Be₂⁷⁺ at a bond length of 15, lowest δg state: finding a lower bound with a short, complete proof

An electron moves around two fixed nuclei on the z axis: A, of charge 4, at z = −7.5, and B, of charge 4, at z = 7.5. Its distances are a from A and b from B. E is the lowest level with angular momentum 2 about the z axis. In atomic units, without the constant Coulomb energy between A and B,
  H = −∇²/2 + V, with V = −4/a − 4/b.
A large variational calculation gives a computed E, which guides the searches but is not used in the proofs. The task is to prove a lower bound without a basis set, and to find an upper bound.

The configurations are |a − b| ≤ 15 ≤ a + b. Let c = (a² + b² − 225)/(2ab), the cosine of the angle between the directions to A and B. The lowest state is unique and has no nodes beyond those that its symmetry forces, so it is χ times a function of a and b that is symmetric in a and b, where χ = (x + iy)². As ∇²χ = 0, ∇²(χf) = χΔf, where Δf = ∇²f + 2∇χ·∇f/χ. Then
  |∇a|² = 1, |∇b|² = 1, ∇a·∇b = c, Δa = 6/a, Δb = 6/b.

The local energy of φ = χ exp(−S) is
  W = Hφ/φ = V + ΔS/2 − |∇S|²/2.
For any state ψ of this form, integration by parts gives ⟨ψ|H − W|ψ⟩ = ∫|∇ψ − ψ∇φ/φ|²/2 ≥ 0, so E ≥ inf W (Barta's inequality). Here S must be finite inside the region. It may have cusps, but no kink across a surface, which would add a delta function to W. To be checked by hand, the proof must be short, so allow at most 20 terms in the numerator of W minus a constant, as one fraction in a and b. Limits are for ε → 0⁺. Proved bounds are rounded outwards, the window comes from the printed bounds, and its percentage is rounded up.

A beam search adds simple terms to S one at a time, within that limit, with constants sized from the variational calculation. At each step it keeps up to three forms of S, judged by their gap to the computed E and the length of the numerator, and in all it tries about 12. The steps below retrace the winning form, and show in hindsight that all but the last fall short of the final bound. Each new term is compared with others that are picked afterwards, from those that do clearly worse, or from the best few of those that are too long for the search.

Start with S = α(a + b), for which
  W = (3α − 4)/a + (3α − 4)/b − α² − α²c.
A search over simple configurations finds one that bounds inf W from above.
  At a = 16, b = 1 (on the axis, on the side of B), W is W₁ = −2α² + 51α/16 − 17/4.
So inf W ≤ W₁ = −6103/2048 − (64α − 51)²/2048. Whatever the coefficients, that is at most −2.9.

Some candidates for a term βf, with all the coefficients optimized (computed):
  f | terms in the numerator | best β | inf W
  (a − b)² | 11 | −0.024 | −1.20
  ln(100 + ab) | 20 | 12 | −1.31
  ln(5 + a) + ln(5 + b) | 22 | 14 | −1.31
  ab | 12 | no gain (meaning under about 1% of what is left to gain)
The winning form has f = (a − b)², for which Δf = 28 − 12a/b − 12b/a − 4c, so that S = α(a + b) + β(a − b)².
The optimum has α ≈ 0.699 and β ≈ −0.0243, and gives inf W ≈ −1.196. To leave room to round the coefficients, aim for E ≥ −1.2.

Round the coefficients to fractions one at a time, optimizing the rest again. Repeat with larger denominators, and keep the shortest proof found. With S = 7(a + b)/10 − (a − b)²/40,
  ∂S/∂a = 7/10 − (a − b)/20
  ∂S/∂b = 7/10 + (a − b)/20
  ΔS = 21/(5a) + 21/(5b) − 7/10 + 3a/(10b) + 3b/(10a) + c/10
Multiply W + 1.2 by D = 800ab, which is positive, one part at a time:
  D(V + 1.2) = −3200a − 3200b + 960ab
  DΔS/2 = −4500 + 1680a + 1680b + 140a² − 280ab + 140b²
  D|∇S|²/2 = ab(14 − a + b)² − (14 + a − b)(14 − a + b)(225 − a² − b²) + ab(14 + a − b)²
    = −44100 + 421a² − 58ab + 421b² − a⁴ + 4a³b − 6a²b² + 4ab³ − b⁴
  N = D(W + 1.2) = 39600 − 1520a − 1520b − 281a² + 738ab − 281b² + a⁴ − 4a³b + 6a²b² − 4ab³ + b⁴
Using the symmetry, put a = 15 − 15v/2 + w and b = 15v/2 + w, with 0 ≤ v ≤ 1 and w ≥ 0. Then
  N = 4200 − 56250v − 400w + 230625v² + 176w² − 202500v³ + 50625v⁴
Rounding each coefficient down gives N ≥ 4Q, where
  Q = 1050 − 14075v − 100w + 57500v² + 44w² − 50750v³ + 12650v⁴
    Its terms come closest to cancelling near v = 0.15, w = 1.1, so try simple squares, including some that are small there, and choose among them by linear programming:
    = 500(1 − 7v)²(1 − v) + 179(1 − 6v)²(1 − v)² + 313(1 − 6v)²(1 − v) + 26(1 − w)² + 2(4 − 3w)² + 57v² + 54v³ + 6206v⁴
In the final forms, every term is a product of squares and of factors that are nonnegative in the allowed ranges, so W ≥ −1.2 everywhere, and E ≥ −1.2.

For an upper bound, try ψ = χP exp(−S), with S = α(a + b) and P a polynomial. With the parameters optimized (computed), a constant polynomial gives −0.7831. Add up to three more terms, one at a time, for as long as each closes at least 5% of the gap to the computed E and leaves the working short.
For the first of them, eight candidates are tried. The best, and a few of those that do clearly worse, would give:
  ab: −0.8017
  (a − b)²: −0.9659
  a + b: −0.7831
  (a − b)⁴: −1.0769
  a³ + b³: −0.9063
Keep (a − b)⁴.
The other seven are tried for the next term, and are listed in the same way:
  a + b: −1.0769
  a³ + b³: −1.0796
  (a − b)²: −1.0978
  a⁴ + b⁴: −1.0808
Keep (a − b)².
The other six are tried for the next term. The best, a⁴ + b⁴, would give −1.0978, which gains too little, so it is not kept.

Take S = 2(a + b)/3 and P = 253 + (a − b)⁴ − 32(a − b)². By the variational principle E ≤ ⟨WP² + |∇P|²/2⟩/⟨P²⟩, where ⟨X⟩ is the mean of X with weight |χ|² exp(−2S). Here
  W = V + ΔS/2 − |∇S|²/2 = −2/a − 2/b − 4/9 − 4c/9
  P² = 64009 − 16192a² + 32384ab − 16192b² + 1530a⁴ − 6120a³b + 9180a²b² − 6120ab³ + 1530b⁴ − 64a⁶ + 384a⁵b − 960a⁴b² + 1280a³b³ − 960a²b⁴ + 384ab⁵ − 64b⁶ + a⁸ − 8a⁷b + 28a⁶b² − 56a⁵b³ + 70a⁴b⁴ − 56a³b⁵ + 28a²b⁶ − 8ab⁷ + b⁸
  |∇P|²/2 = 8(15 + a − b)(15 − a + b)(4 + a − b)²(4 − a + b)²(a − b)²/(ab)
Put a = 7.5(λ + μ) and b = 7.5(λ − μ). The volume element times |χ|² is proportional to (1 − μ²)²(λ² − 1)²(λ² − μ²), with μ from −1 to 1 and λ from 1 to ∞. Every integrand is then a polynomial times exp(−kλ), and the integrals Aₙ of λⁿ exp(−kλ) obey Aₙ = A₀ + nAₙ₋₁/k.
With the exact means, ⟨P²⟩ ≈ 10295600 and ⟨WP² + |∇P|²/2⟩ ≈ −11264600, which proves E ≤ −1.0941.

Together, −1.2 ≤ E ≤ −1.0941, a window of 0.1059. The continuum for this symmetry starts at 0, so the state is bound, and the window is at most 9.7% of its binding energy.